Lower bounds from spin-reflection positivity for an acyclic C₁₂H₁₄ hydrocarbon in the Pariser–Parr–Pople model

The molecule is C₁₂H₁₄, with the SMILES C=CC=CC(=C)C=CC(=C)C=C. Its 12 carbons, numbered in that order, have one π orbital each, and the 11 bonds are 1–2–3–4–5–6, 7–8–9–10, 11–12, 5–7 and 9–11. The Hamiltonian is H = −t Σ hᵢⱼ + U Σ nᵢ↑nᵢ↓ + Σ Vᵢⱼ(nᵢ − 1)(nⱼ − 1), where hᵢⱼ = Σσ (c†ᵢσ cⱼσ + h.c.) hops along a bond. Here t = 2.4 eV and U = 11.26 eV. The geometry is idealized as flat, with bonds of 1.4 Å and 120° angles; 1–2–3–4, 2–3–4–5, 3–4–5–7, 4–5–7–8, 5–7–8–9, 7–8–9–11 and 8–9–11–12 are trans. The last sum has each pair of atoms once. At r Å apart, Vᵢⱼ is Ohno's form U/√(1 + (Ur/14.4)²) rounded to 0.01 eV, which at the shortest distances gives 7.59 eV at 1.40 Å, 5.25 eV at 2.425 Å and 4.68 eV at 2.80 Å.

E(M) is the lowest energy of this finite lattice model with 12 π electrons and Sᶻ = M, that is, with total spin at least M. We certify these energies and the spin gap.

Bounds are rounded outwards (lower ones down, upper ones up), unless marked ≈. Differences and percentages come from the printed numbers, and errors marked < are rounded up.

Atoms 1, 3, 5, 8, 10 and 11 form one sublattice, against six in the other, and we start from half the difference, M = 0. Exchange particles and holes for the down spins, with a sign on one sublattice. A state becomes a 924×924 matrix W, indexed by the occupations a of six up electrons and b of six down holes. H acts as L(W) = TW + WT + D∘W, where T is the spinless hopping, ∘ multiplies entries, and D(a, b) = ½Σᵢⱼ Vᵢⱼ(aᵢ − bᵢ)(aⱼ − bⱼ) with Vᵢᵢ = 11.26 eV. Moving one electron from atom 1 to 2 costs D = 11.26 − 7.59 = 3.67 eV. The matrix V has no eigenvalue below 1.90 eV, so the cross term −a·Vb is minus a Gram matrix.

Replacing a Hermitian W by |W| can't raise that term and changes no other, so some lowest state has W₀ ⪰ 0 (Lieb). If W ≻ 0 and L(W) ⪰ eW, then E(0) tr(W₀W) = tr(W₀L(W)) ≥ e tr(W₀W). This matrix form of Barta's bound needs only 924×924 factorizations for 853,776 amplitudes. The Hückel levels are ±4.994, ±4.386, ±3.465, ±2.149, ±1.340 and ±0.874 eV. W = 1 has L(W) = 2T, so the lowest six give e ≈ 2×(−17.208) = −34.416 eV. The best determinant found gives −22.30327 eV and a converged Lanczos vector −24.26630 eV. Errors below are measured from the latter, as shares of the correlation energy between the two, 1.96303 eV.

The matrix exp(−βT) is a projected spin-density-wave state, and multiplying its entries by exp(−gD), a Jastrow factor, keeps it positive (β and g are in 1/eV). With tr W² = 1 and δ = 10⁻⁷ added to the diagonal, the largest e and the Rayleigh quotient bracket E(0) (a dash is below −100):

β | g = 0 | g = 0.02 | g = 0.05 | g = 0.07 | g = 0.1
0.3 | [−31.9, −21.3] | [−26.8, −21.0] | [−26.3, −20.4] | [−26.6, −19.8] | [−27.2, −18.9]
0.5 | [–, −22.7] | [−69, −22.9] | [−27.6, −23.0] | [−25.20, −22.9] | [−25.8, −22.4]
0.7 | [–, −22.7] | [–, −23.2] | [−43, −23.68] | [−27.4, −23.76] | [−25.7, −23.60]
1.5 | [–, −22.1] | [–, −22.8] | [−73, −23.63] | [−54, −23.93] | [−40, −24.08]
3 | [–, −21.8] | [–, −22.6] | [−92, −23.49] | [−71, −23.82] | [−57, −24.01]
10 | [–, −21.8] | [–, −22.6] | [–, −23.48] | [–, −23.81] | [–, −24.01]

The best lower bound here, at β = 0.5 and g = 0.07, errs by 48%, and the best upper bound, at β = 1.5 and g = 0.1, by 9.5%. The latter state's own lower bound is worse than that of W = 1. Lanczos vectors grown from W = 1 needn't be positive, so δ is tuned for their lower bounds.

steps | least eigenvalue of W | δ | E(0) ≥ | error | E(0) ≤ | error
4 | −0.04 | 0.1 | −29.31 | 257% | −18.929 | 272%
8 | −0.02 | 0.1 | −25.89 | 83% | −23.452 | 41%
12 | −0.008 | 0.1 | −28.37 | 209% | −24.224 | 2.2%
16 | −0.002 | 0.03 | −28.49 | 215% | −24.2646 | 0.087%
24 | −2×10⁻⁵ | 10⁻⁴ | −24.81 | 28% | −24.26629 | 0.00051%
32 | −10⁻⁶ | 10⁻⁵ | −24.47 | 10% | −24.26630 | <0.0006%

After 95 Lanczos steps, W's eigenvalues begin 0.888, 0.245, 0.200, 0.162 and 0.144, and 62 of the 924 are below 10⁻⁷. With δ = 10⁻⁹ it proves −24.26631 ≤ E(0) ≤ −24.26630 eV, in 13 s. Other sectors go the same way.

M | size of W | free electrons | E(M) ≥ | E(M) ≤ | E(M) − E(M − 1)
0 | 924 | −34.416 | −24.2664 | −24.2663 | –
1 | 792 | −32.668 | −22.8271 | −22.8270 | [1.4392, 1.4394]
2 | 495 | −29.988 | −20.9130 | −20.9129 | [1.9140, 1.9142]
3 | 220 | −25.690 | −17.9859 | −17.9858 | [2.9270, 2.9272]
4 | 66 | −18.760 | −12.9728 | −12.9727 | [5.0130, 5.0132]
5 | 12 | −9.988 | −6.6916 | −6.6915 | [6.2811, 6.2813]
6 | 1 | 0.000 | 0.0000 | 0.0000 | [6.6915, 6.6916]

So the ground state is a singlet, and the lowest state of higher spin is 1.4392 to 1.4394 eV above it, against 1.748 eV for free electrons.